Testing a 2-RDM bound against second-order perturbation theory: two B–H σ bonds and one empty orbital of the molecule BSC#C with its B–H5 and B–H6 bonds stretched to 1.55 Å

The molecule C₂H₃BS (SMILES BSC#C, with its heavy atoms numbered from the left), with its B–H5 and B–H6 bonds stretched from 1.17 to 1.55 Å. We keep 4 electrons in 5 localized RHF/6-31G orbitals, and freeze the other 32. Filled in the mean field: 1 = σ(B–H5), 2 = σ(B–H6). Empty: 3 = p(B), 4 = σ*(B–H5), 5 = σ*(B–H6).

H = Σ h_pq E_pq + ½ Σ (pq|rs)(E_pq E_rs − δ_qr E_ps), where E_pq = a_p†a_q + b_p†b_q, and a and b annihilate up and down electrons. Our bounds are for this finite model, defined by these rounded integrals, with h_pq = h_qp, (pq|rs) = (qp|rs) = (rs|pq) and all others zero. All energies are in millihartree.
h11 = −1597, h22 = −1595, h33 = −1256, h44 = −1143, h55 = −1144, h12 = −70, h14 = −90, h15 = −29, h24 = −28, h25 = −92, h45 = −57
(11|11) = 538, (11|22) = 278, (11|33) = 357, (11|44) = 526, (11|55) = 302, (22|22) = 537, (22|33) = 355, (22|44) = 299, (22|55) = 526, (33|33) = 448, (33|44) = 373, (33|55) = 375, (44|44) = 551, (44|55) = 324, (55|55) = 552
(12|12) = 9, (13|13) = 30, (14|14) = 146, (15|15) = 15, (23|23) = 28, (24|24) = 14, (25|25) = 146, (34|34) = 26, (35|35) = 25, (45|45) = 16
(11|12) = 7, (11|14) = −33, (11|15) = −14, (11|24) = 27, (11|25) = 67, (11|45) = 3, (22|12) = 8, (22|14) = 66, (22|15) = 28, (22|24) = −13, (22|25) = −34, (22|45) = 5, (33|12) = 15, (33|14) = 87, (33|15) = 4, (33|24) = 4, (33|25) = 87, (33|45) = −9, (44|12) = 5, (44|14) = −40, (44|15) = −12, (44|24) = 23, (44|25) = 75, (44|45) = −1, (55|12) = 7, (55|14) = 76, (55|15) = 23, (55|24) = −11, (55|25) = −36
(12|14) = 13, (12|15) = 9, (12|24) = 8, (12|25) = 13, (12|45) = 8, (13|23) = 17, (13|34) = 26, (13|35) = 14, (14|15) = 7, (14|24) = −6, (14|25) = 27, (14|45) = −9, (15|24) = 6, (15|25) = −6, (15|45) = 12, (23|34) = 13, (23|35) = 25, (24|25) = 8, (24|45) = 12, (25|45) = −10, (34|35) = 11

To see why a bound on the energy E of the lowest singlet is loose, we weaken the correlation. Let F = Σ ε_p n_p, where ε is the diagonal of the Fock matrix, and replace H by F + λ(H − F). Does the bound get the energy right to second order in λ, and which conditions make it do so? The variational 2-RDM (two-electron reduced density matrix) lower bound, or bootstrap, is a semidefinite program. Its unknowns are the one- and two-body moments (expectation values), and it minimizes ⟨H⟩ under conditions that the true state meets. The moments that it finds, the minimizer, need not be those of any state. They can be taken real, and averaged over spin rotations and the changes of orbitals' signs that leave H unchanged. We start with the sum rules ⟨N⟩ = 4, ⟨E_pq N⟩ = 4⟨E_pq⟩ and ⟨S²⟩ = 0, and with ⟨O†O⟩ ≥ 0 for every O that removes two electrons (the P condition), adds two (Q) or moves one (G). At each step we try further conditions, shortlist them by their results, and from that list keep the cheapest that gains at least three quarters as much as the best, as λ → 0 when we aim at weak coupling and otherwise at λ = 1. But if we aim at weak coupling and some get the second order right, we keep the cheapest of those.

For orbital 1, say, α1 = a1†a1, β1 = b1†b1, α1′ = 1 − α1, n1 = E11, m1 = 2 − n1, S1 is its spin, and z1, s1 and d1 project on zero, single and double occupation. A configuration lists the number of electrons in each orbital. The upper bound comes from a trial state, here the lowest singlet eigenvector, at −4261.583. Its main configurations, with their weights rounded down, are 22000 95.5%, 02020 1.9%, 20002 1.9%, 11200 0.11%, 11011 0.07%, 02200 0.06%. Numbers are computed in floating point unless they are called proved. Proved bounds are rounded outwards. Unproved energies and gains can be off by 1 in their last digit, as we round them so that they add up. Working uses the printed numbers, an expectation value given without working uses the unrounded moments, and a 0 may be a small number rounded.

The ε_p = h_pp + Σ_i [2(pp|ii) − (pi|pi)], summed over filled i, are −512, −511, 110, 347 and 351. The mean-field determinant has ⟨H⟩ = −4215.
Second-order perturbation theory lowers the energy by λ² times the sum over excitations of a squared matrix element divided by the rise in F. That is 146²/1718 ≈ 12.41 for 11→44, 146²/1724 ≈ 12.36 for 22→55, 4(27² − 27·6 + 6²)/1721 ≈ 1.40 for 12→45, 30²/1244 ≈ 0.72 for 11→33, 28²/1242 ≈ 0.63 for 22→33, 2·17²/1243 ≈ 0.47 for 12→33, 15²/1726 ≈ 0.13 for 11→55, 14²/1716 ≈ 0.11 for 22→44 and 0.22 for the rest, which add up to 28.45.

At λ = 1, ½ and ¼, the lowest singlet's energy less the determinant's, divided by λ², is −46.583, −35.286 and −31.497. The gaps that P, Q and G leave, divided by λ², are 1.684, 0.994 and 0.873. Their limit as λ → 0 comes from another semidefinite program, for the first- and second-order changes in the moments, and is 0.787. It isn't zero, so P, Q and G get even the second-order energy wrong.

Step 1. We aim at weak coupling, and look at λ = ¼, with the lowest eigenvector there as the trial state. We show a few of the moments, rounded, in units of 10⁻⁶. We mostly pick ones that differ a lot from the trial state's, or that a test below depends on.
moment | meaning | trial state | minimizer
d5 | σ*(B–H6) doubly occupied | 564 | 590
m1m2 | holes in σ(B–H5) times holes in σ(B–H6) | 89 | 413
m1n5 | holes in σ(B–H5) times electrons in σ*(B–H6) | 85 | 329
S1·S5 | spin correlation of σ(B–H5) and σ*(B–H6) | 9 | 32
S2·S5 | spin correlation of σ(B–H6) and σ*(B–H6) | −37 | −33
E52² | a pair from σ(B–H6) to σ*(B–H6) | −47168 | −47679
E51E42 | electrons from σ(B–H5) to σ*(B–H6) and from σ(B–H6) to σ*(B–H5) | 3988 | −1388
Against the trial state, the minimizer changes the terms of H that move no electrons by +0.055. Among the others, it saves most on moving two electrons from σ(B–H5) and σ(B–H6) to σ*(B–H5) and σ*(B–H6) (−0.020), then a pair from σ(B–H6) to σ*(B–H6) (−0.019), then a pair from σ(B–H5) to σ*(B–H5) (−0.019).
With K = n3 + n4 + n5 electrons excited, ⟨K(K − 1)⟩/⟨K⟩ would be 1 for double excitations alone. It is 1.00 in the trial state and 1.26 in the minimizer, whose excitations come in larger bunches.

To leading order, a double excitation's probability is the square of its amplitude, the moment that moves two electrons from given filled to given empty spin orbitals. So the sum of those squares, divided by half the number of excited electrons, should be at most 1 to that order. It is 0.999 in the trial state and 1.040 in the minimizer, which gets more amplitude than it pays for in excited electrons.

To find the numbered tests, we scan thousands of simple inequalities at the minimizer, and pick a few that it breaks, favouring short ones with a large estimated gain.

(1) An odd number of electrons in σ(B–H6) leaves a net spin. With Y = m2 − 1 and T = S2 + 2 S5, Y + 2Tz is odd, so its square is at least 1, and averaging over rotations gives 3Y² + 4T² ≥ 3.
⟨Y²⟩ = ⟨1 − m2 + 2 z2⟩ = 1000000 − 1326 + 2(628) = 999930
⟨T²⟩ = ⟨¾ s2 + 3 s5 + 4 S2·S5⟩ = ¾(70) + 3(32) + 4(−33) = 16.5
⟨3Y² + 4T² − 3⟩ = 3(999930) + 4(16.5) − 3000000 = −144, which is impossible. The trial state gives 144. Mixing in 144/288 ≈ 50% of the trial state would repair it, so alone it can close at most that much of the gap.

(2) The spin of σ(B–H5) can couple to σ*(B–H6) only while that holds one electron, and S1·S5 is −¾ in a singlet and ¼ in a triplet. So S1·S5 ≤ ¼ s5.
⟨¼ s5 − S1·S5⟩ = ¼(32) − 32 = −24, which is impossible. The trial state gives 6. So alone it can close at most 24/30 ≈ 80% of the gap.

Erdahl's T1 condition is ⟨O†O + OO†⟩ ≥ 0 for any sum O of products of three annihilators. The three-body terms cancel. T2 is like T1, but for products of a creator followed by two annihilators. T2′ extends T2 by letting each of its two squares add its own single annihilators, on any of the same orbitals, to O. Braces limit O to some orbitals. Three sets in braces give the orbitals for each of O's three factors. Doublet or quartet limits O to that spin.
A condition's cost is its number of Lagrange multipliers: one for an equation or inequality, and r(r + 1)/2 for each spin block with r rows, which makes 1000 for P, Q and G.
Several candidates are chosen in advance, with each factor on all the filled or all the empty orbitals. They include two blocks of T2′ that we already expect, together, to get the second order right. To search for good orbitals for another condition, we estimate the gains of many choices at the λ that we look at, solve with up to three of the most promising, and list the best at that λ. Other candidates may just take the orbitals of a numbered test. In all we solve with 16 conditions, and list 12.
condition | cost | gap/λ² at 1 | at ½ | at ¼ | as λ → 0
(1) alone | 1 | 1.684 | 0.989 | 0.842 | 0.740
(2) alone | 1 | 1.684 | 0.966 | 0.826 | 0.737
T1 on {1,2}{1,2}{4,5} | 39 | 1.611 | 0.731 | 0.619 | 0.561
quartet T1 | 55 | 1.684 | 0.994 | 0.873 | 0.787
T1 on {1,2}{1,2}{3,4,5} | 84 | 1.611 | 0.731 | 0.619 | 0.561
T2 on {1,2}†{3,4,5}{3,4,5} | 192 | 1.684 | 0.994 | 0.873 | 0.787
T1 on {1,2,4,5} | 220 | 1.311 | 0.611 | 0.548 | 0.514
T2′ on {3,4,5}†{1,2}{1,2} | 259 | 1.484 | 0.480 | 0.193 | 0.001
T2′ on {1,2,4,5}†{5}{1,4} | 336 | 1.489 | 0.630 | 0.407 | 0.316
T2′ on {1,2}†{3,4,5}{3,4,5} | 427 | 1.391 | 0.482 | 0.234 | 0.134
T2′ on {1,2}†{3,4,5}{3,4,5} plus T2′ on {3,4,5}†{1,2}{1,2} | 686 | 1.323 | 0.438 | 0.179 | 0.000
T2 on {3,4,5}†{1,2}{3,4,5} | 837 | 1.301 | 0.385 | 0.220 | 0.153
The cheapest that gets the second order right, to these digits, is T2′ on {1,2}†{3,4,5}{3,4,5} plus T2′ on {3,4,5}†{1,2}{1,2}. We keep T2′ on {1,2}†{3,4,5}{3,4,5} plus T2′ on {3,4,5}†{1,2}{1,2}.

Step 2. We aim at full strength, and look at λ = 1. The unit is now 10⁻⁴.
moment | meaning | trial state | minimizer
m1m2 | holes in σ(B–H5) times holes in σ(B–H6) | 47 | 235
m1n3 | holes in σ(B–H5) times electrons in p(B) | 56 | 131
m1n5 | holes in σ(B–H5) times electrons in σ*(B–H6) | 41 | 171
E21² | a pair from σ(B–H5) to σ(B–H6) | 62 | 106
E51E42 | electrons from σ(B–H5) to σ*(B–H6) and from σ(B–H6) to σ*(B–H5) | 36 | −70
Against the trial state, the minimizer changes the terms of H that move no electrons by +2.04. Among the others, it saves most on moving two electrons from σ(B–H5) and σ(B–H6) to σ*(B–H5) and σ*(B–H6) (−0.69), then a pair from σ(B–H5) to p(B) (−0.54), then a pair from σ(B–H6) to p(B) (−0.51).
⟨K(K − 1)⟩/⟨K⟩ is 1.43, against 1.05 in the trial state.

(3) This tests the amplitude for moving a pair from σ(B–H5) to σ*(B–H5) with the T1 operators u = a1b1a3, v = a2b2a3 and w = a3a4b4, writing (u,v) for ⟨u†v + vu†⟩.
(u,u) = ⟨α1β1α3 + α1′β1′α3′⟩ = ⟨½ n3 + z1 − ½ m1n3⟩ = ½(82) + 226 − ½(131) = 201.5
(v,v) = ⟨α2β2α3 + α2′β2′α3′⟩ = ⟨½ n3 + z2 − ½ m2n3⟩ = ½(82) + 223 − ½(129) = 199.5
(w,w) = ⟨α3α4β4 + α3′α4′β4′⟩ = ⟨1 − ½ n3 − n4 + d4 + ½ n3n4⟩ = 10000 − ½(82) − 439 + 214 + ½(47) = 9757.5
(u,v) = ⟨a2†b2†b1a1⟩ = ⟨½ E21²⟩ = ½(106) = 53
(u,w) = ⟨a4†b4†b1a1⟩ = ⟨½ E41²⟩ = ½(−2823) = −1411.5
(v,w) = ⟨a4†b4†b2a2⟩ = ⟨½ E42²⟩ = ½(−305) = −152.5
For O = 7u − v + w, (O,O) = 49(201.5) + 199.5 + 9757.5 − 14(53) + 14(−1411.5) − 2(−152.5) = −367.5, which is impossible. The trial state gives 397.

We can ask that a few orbitals have a positive reduced density matrix, with only the electron numbers and spins that the other orbitals can complete. Its higher moments are new unknowns, shared with any other condition on those orbitals.
We solve with 9 conditions, and list 6.
condition | cost | gap/λ² at 1 | at ½ | at ¼ | as λ → 0
T1 on {1,2}{1,2}{3,4,5} | 84 | 1.294 | 0.408 | 0.166 | 0.000
(3) for every choice of orbitals | 120 | 1.296 | 0.438 | 0.179 | 0.000
T1 on {1,2}{3,4,5}{3,4,5} | 192 | 1.164 | 0.391 | 0.160 | 0.000
quartet T2 on {1,2,4,5} | 300 | 0.189 | 0.022 | 0.004 | 0.000
T2 on {1,2,5} | 423 | 1.101 | 0.339 | 0.137 | 0.000
density matrix of {1,2,4,5} | 475 | 0.067 | 0.006 | 0.001 | 0.000
We keep quartet T2 on {1,2,4,5}.

Step 3. We aim at full strength, and look at λ = 1. The unit is now 10⁻⁵.
moment | meaning | trial state | minimizer
n3 | electrons in p(B) | 521 | 590
m1n3 | holes in σ(B–H5) times electrons in p(B) | 561 | 650
m2n3 | holes in σ(B–H6) times electrons in p(B) | 524 | 618
E31² | a pair from σ(B–H5) to p(B) | −5227 | −5803
E32² | a pair from σ(B–H6) to p(B) | −4857 | −5451
Against the trial state, the minimizer changes the terms of H that move no electrons by +0.441. Among the others, it saves most on moving a pair from σ(B–H5) to p(B) (−0.173), then a pair from σ(B–H6) to p(B) (−0.166), then two electrons from σ(B–H5) and σ(B–H6) to σ*(B–H5) and σ*(B–H6) (−0.117).

We solve with 6 conditions, and list 4.
condition | cost | gap/λ² at 1 | at ½ | at ¼ | as λ → 0
quartet T2 on {1,2,3,4} | 300 | 0.189 | 0.022 | 0.004 | 0.000
density matrices of {1,2,3}, {1,2,4}, {1,2,5} and {1,3,4} | 364 | 0.155 | 0.016 | 0.002 | 0.000
T2 on {1,2}†{1,2}{3,4,5} | 378 | 0.189 | 0.022 | 0.004 | 0.000
T2 on {3,4,5}†{1,2}{3,4,5} | 837 | 0.189 | 0.022 | 0.004 | 0.000
We keep the density matrices of {1,2,3}, {1,2,4}, {1,2,5} and {1,3,4}.

Step 4. We aim at full strength, and look at λ = 1.
moment | meaning | trial state | minimizer
n3 | electrons in p(B) | 521 | 576
m1n3 | holes in σ(B–H5) times electrons in p(B) | 561 | 630
m2n3 | holes in σ(B–H6) times electrons in p(B) | 524 | 603
E31² | a pair from σ(B–H5) to p(B) | −5227 | −5628
E32² | a pair from σ(B–H6) to p(B) | −4857 | −5356
Against the trial state, the minimizer changes the terms of H that move no electrons by +0.375. Among the others, it saves most on moving a pair from σ(B–H6) to p(B) (−0.140), then a pair from σ(B–H5) to p(B) (−0.120), then two electrons from σ(B–H5) and σ(B–H6) to σ*(B–H5) and σ*(B–H6) (−0.069).

condition | cost | gap/λ² at 1 | at ½ | at ¼ | as λ → 0
quartet T1 | 55 | 0.155 | 0.016 | 0.002 | 0.000
T1 on {1,2}{1,2}{3,4,5} | 84 | 0.155 | 0.016 | 0.002 | 0.000
T2 on {3,4,5}†{1,2}{3,4,5} | 837 | 0.155 | 0.016 | 0.002 | 0.000
all of T1 | 875 | 0.068 | 0.009 | 0.002 | 0.000
T2 on {1,2,4,5}†{2,5}{1,2,4,5} | 1386 | 0.152 | 0.016 | 0.002 | 0.000
We keep all of T1.

At λ = 1 the gap is now 0.068, and the error in the second-order energy has gone from 0.787 to 0.000. Leaving out each addition in turn would lose 0.002, 0.117, 0.001 and 0.087 at λ = 1. For comparison, P, Q and G would leave 0.294 with all of T1 at a cost of 875, or 0.009 with all of T2′ at a cost of 10455.

For the conditions that we kept, the Lagrange multipliers write H as a constant plus terms with nonnegative expectation values (a sum-of-squares certificate, too long to print). Rounding them and the trial state, checking in exact arithmetic and rounding the result outwards proves −4261.651 ≤ E ≤ −4261.583.
Evaluating the certificate in the trial state shows where the remaining gap is, rounded so as to add up: 0.010 in P, 0.023 in G, 0.008 in T2′ on {1,2}†{3,4,5}{3,4,5} plus T2′ on {3,4,5}†{1,2}{1,2}, 0.008 in quartet T2 on {1,2,4,5}, 0.001 in the density matrices of {1,2,3}, {1,2,4}, {1,2,5} and {1,3,4} and 0.018 in all of T1. The other condition has under 0.001.